Weighted clusters for the spin-1/2 XXZ model in a field on the centred pyrochlore lattice, J = (1, 1), Δ = 2, h = 2

Spins 1/2 sit on the infinite centred pyrochlore lattice (an extra site inside every tetrahedron). Its 3D cell has six sites (A1 to A4, B1, B2), and A2(0,1,0) is A2 shifted by (0,1,0) cells. Each cell's 20 bonds form two symmetry classes:
class 1, J₁ = 1: A1–A2, A1–A2(0,1,0), A1–A3, A1–A3(1,0,0), A1–A4, A1–A4(0,0,−1), A2–A3, A2–A3(1,−1,0), A2–A4, A2–A4(0,−1,−1), A3–A4, A3–A4(−1,0,−1) (making a connected net)
class 2, J₂ = 1: A1–B1, A1–B2, A2–B1(0,−1,0), A2–B2, A3–B1(−1,0,0), A3–B2, A4–B1(0,0,1), A4–B2 (spokes, making a connected net)
H = Σ J (SˣᵢSˣⱼ + SʸᵢSʸⱼ + Δ SᶻᵢSᶻⱼ) − h Σ Sᶻᵢ counts each bond once, with Δ = 2, h = 2 and ħ = 1. Bound the ground-state energy per site, e.

Bounds are rounded outwards (lower ones down, upper ones up), and the levels in the term-by-term sum down; a tiny safety margin can shift even round values. Gaps and percentages come from the printed numbers.

Let t₁, t₂ be the means of ⟨SˣSˣ + SʸSʸ⟩ over each class, z₁, z₂ those of ⟨SᶻSᶻ⟩ over each class and m(A), m(B) those of ⟨Sᶻ⟩ over each letter's sites. Then e = 2t₁ + (4/3)t₂ + 4z₁ + (8/3)z₂ − (4/3)m(A) − (2/3)m(B). Let each bond take the field 0.25 |J| from an A site and 0.5 |J| from a B site. One bond splits by its total Sᶻ, with levels −1, 0, 0.25, 0.75 in class 1; −0.5 ± √0.265625, 0.125, 0.875 in class 2. Term by term, e ≥ −2 × 1 − (4/3) × 1.0154 > −3.3539.

Any state bounds e from above. These repeat a unit along the given cell vectors, perhaps with commuting or disjoint gates on top, so that interval arithmetic can evaluate them on the infinite lattice.
optimized unit | repeated by | e ≤
six unentangled spins | (1,0,0) (0,1,0) (0,0,1) | −0.6666
six spins with 20 commuting gates exp(−iθSᶻSᶻ), one a bond, in local axes | (1,0,0) (0,1,0) (0,0,1) | −0.7861
one 16-site and one 8-site cluster | (1,1,1) (1,0,2) (1,−1,−1) | −0.7593
one 16-site and one 8-site cluster joined by four 4-site gates | (1,1,1) (1,0,2) (1,−1,−1) | −0.7930

For Anderson's cluster bound, spread one cell's total couplings, 12 for t₁, 8 for t₂, 24 for z₁, 16 for z₂, −8 for m(A) and −4 for m(B), over the matching terms in a cluster, to make an operator W. Averaged over its symmetry copies, ⟨W⟩ = 6e in the ground state, so e ≥ λ/6 for its lowest eigenvalue λ. The weights can be tuned, and other terms added with weights that cancel over equivalent places, since neither changes that average. These are six of 49 clusters tried with tuned weights, each the best trade-off of bound and simplicity in its size range, except IV, picked as a weaker contrast:
I, B1 with its four neighbours: B1, A1, A2(0,1,0), A3(1,0,0), A4(0,0,−1)
II, a tetrahedron with three of its 13 neighbours: A1, A2, A4, B2, A3, A1(0,−1,0), A4(0,−1,−1)
III, A1 with its eight neighbours: A1, B1, B2, A2, A3, A4, A2(0,1,0), A3(1,0,0), A4(0,0,−1)
IV, B1 with its four neighbours and four further sites: B1, A1, A2(0,1,0), A3(1,0,0), A4(0,0,−1), B2, B2(1,0,0), B2(0,1,0), B2(0,0,−1)
V, B1 with its four neighbours and seven further sites: B1, A1, B2, A2(0,1,0), A3(1,0,0), A4(0,0,−1), A2, A3, A4, B2(1,0,0), B2(0,1,0), B2(0,0,−1)
VI, A1 with its eight neighbours and five further sites: A1, B1, A2(0,1,0), A3(1,0,0), A4(0,0,−1), B2, A2, A3, A4, B1(0,−1,0), A3(1,−1,0), A4(0,−1,−1), A1(0,−1,0), B2(0,1,0)

The table has certified lower bounds on e, with the number of free weights in brackets. The gap is from a row's best bound to the best trial state's energy, relative to that energy's magnitude, 0.7930.
cluster | sites | bonds by class | equal weights | tuned weights | added pair terms | added three-site terms | gap | seconds
I | 5 | 6+4 | −1.0001 | none free | none free | none free | 26% | <0.1
II | 7 | 9+4 | −1.0783 | −0.9217 (17) | −0.9217 (19) | −0.9182 (64) | 16% | 0.9
III | 9 | 12+8 | −0.9813 | −0.8693 (5) | none free | −0.8670 (12) | 9.3% | 2
IV | 9 | 6+8 | −1.0521 | −1.0001 (3) | none free | −1.0001 (4) | 26% | 2
V | 12 | 12+11 | −0.9781 | −0.8694 (18) | −0.8692 (28) | −0.8578 (125)* | 8.2% | 59
VI | 14 | 18+13 | −1.0288 | −0.8635 (49) | −0.8631 (99) | not run | 8.8% | 120
A * marks a search that stopped early. On V, tuned weights close 59% of the gap from −0.9781, added pair terms 0.11% and added three-site terms 6.2%. The 7 sites of II beat the 9 of IV by 0.0819.

Number the sites of III from 1 to 9. Each row's terms share its weight evenly.
for | terms | equal weight | mean in a ground state of that W | tuned weight
t₁ | 1–4, 1–5, 1–6, 1–7, 1–8, 1–9 | 6 | −0.057 | 8.74
t₁ | 4–5, 4–6, 5–6, 7–8, 7–9, 8–9 | 6 | −0.167 | 3.26
t₂ | 1–2, 1–3 | 2 | −0.116 | 2.77
t₂ | 2–7, 2–8, 2–9, 3–4, 3–5, 3–6 | 6 | 0.007 | 5.23
z₁ | 1–4, 1–5, 1–6, 1–7, 1–8, 1–9 | 12 | −0.073 | 16.32
z₁ | 4–5, 4–6, 5–6, 7–8, 7–9, 8–9 | 12 | −0.083 | 7.68
z₂ | 1–2, 1–3 | 4 | −0.210 | 6.04
z₂ | 2–7, 2–8, 2–9, 3–4, 3–5, 3–6 | 12 | 0.075 | 9.96
m(A) | 1 | −8/7 | −0.406 | −3.1
m(A) | 4, 5, 6, 7, 8, 9 | −48/7 | 0.156 | −4.9
m(B) | 2, 3 | −4 | 0.485 | −4
Equal weights let z₂ be −0.210 on 1–2 but 0.075 on the equivalent 2–7. Tuning gives these two terms the weights 3.0 and 1.7, and both means become −0.008 in a mixture of the tuned W's lowest states. For total Sᶻ = −1/2, 1/2, 3/2, 5/2, 7/2, W's lowest levels are −5.2147, −5.2166, −5.2167, −4.9294, −4.6572, and no other sector goes below the least of them. With these rounded weights, interval Cholesky factorization proves W ≥ −5.2167, so e ≥ −0.8695. The table's −0.8693 comes from a separate certificate, with the weights tuned to seven decimals.

The best lower bound is the table's entry for V with added three-site terms, whose certificate isn't printed. So −0.8578 ≤ e ≤ −0.7930, which is 0.1264 to 0.1912 below the unentangled state's −0.6666.
uncertified mean | optimum of cluster V | best trial state | difference × coefficient in e
t₁ | −0.1092 | −0.0612 | 0.0960
t₂ | −0.0266 | −0.0542 | −0.0368
z₁ | −0.0680 | −0.0666 | 0.0056
z₂ | −0.0007 | 0.0005 | 0.0032
m(A) | 0.0073 | 0.0218 | −0.0193
m(B) | 0.4801 | 0.4563 | 0.0159
The last column adds up to 0.0646, which differs from cluster V's gap of 0.0648 as its optimum's means are only approximate.

Retuning cluster III, without added terms, at other values of h gives these bounds, beside some of its uncertified means:
h | e ≥ | m(A) | m(B)
0.5 | −0.6726 | −0.05 | 0.34
1 | −0.7264 | −0.02 | 0.43
1.5 | −0.7948 | −0.01 | 0.44
2.5 | −0.9510 | 0.03 | 0.47
3 | −1.0409 | 0.04 | 0.47
4 | −1.2420 | 0.09 | 0.49
Used as a trial state at another h, the original ground state has energy e + (−(2/3)m(A) − (1/3)m(B))(h − 2), which can't be below that row's bound. Since e ≤ −0.7930, h = 4 gives (2/3)m(A) + (1/3)m(B) ≤ (−1.2420 + 0.7930)/(−2) ≤ 0.225 and h = 0.5 gives (2/3)m(A) + (1/3)m(B) ≥ (−0.6726 + 0.7930)/1.5 ≥ 0.080.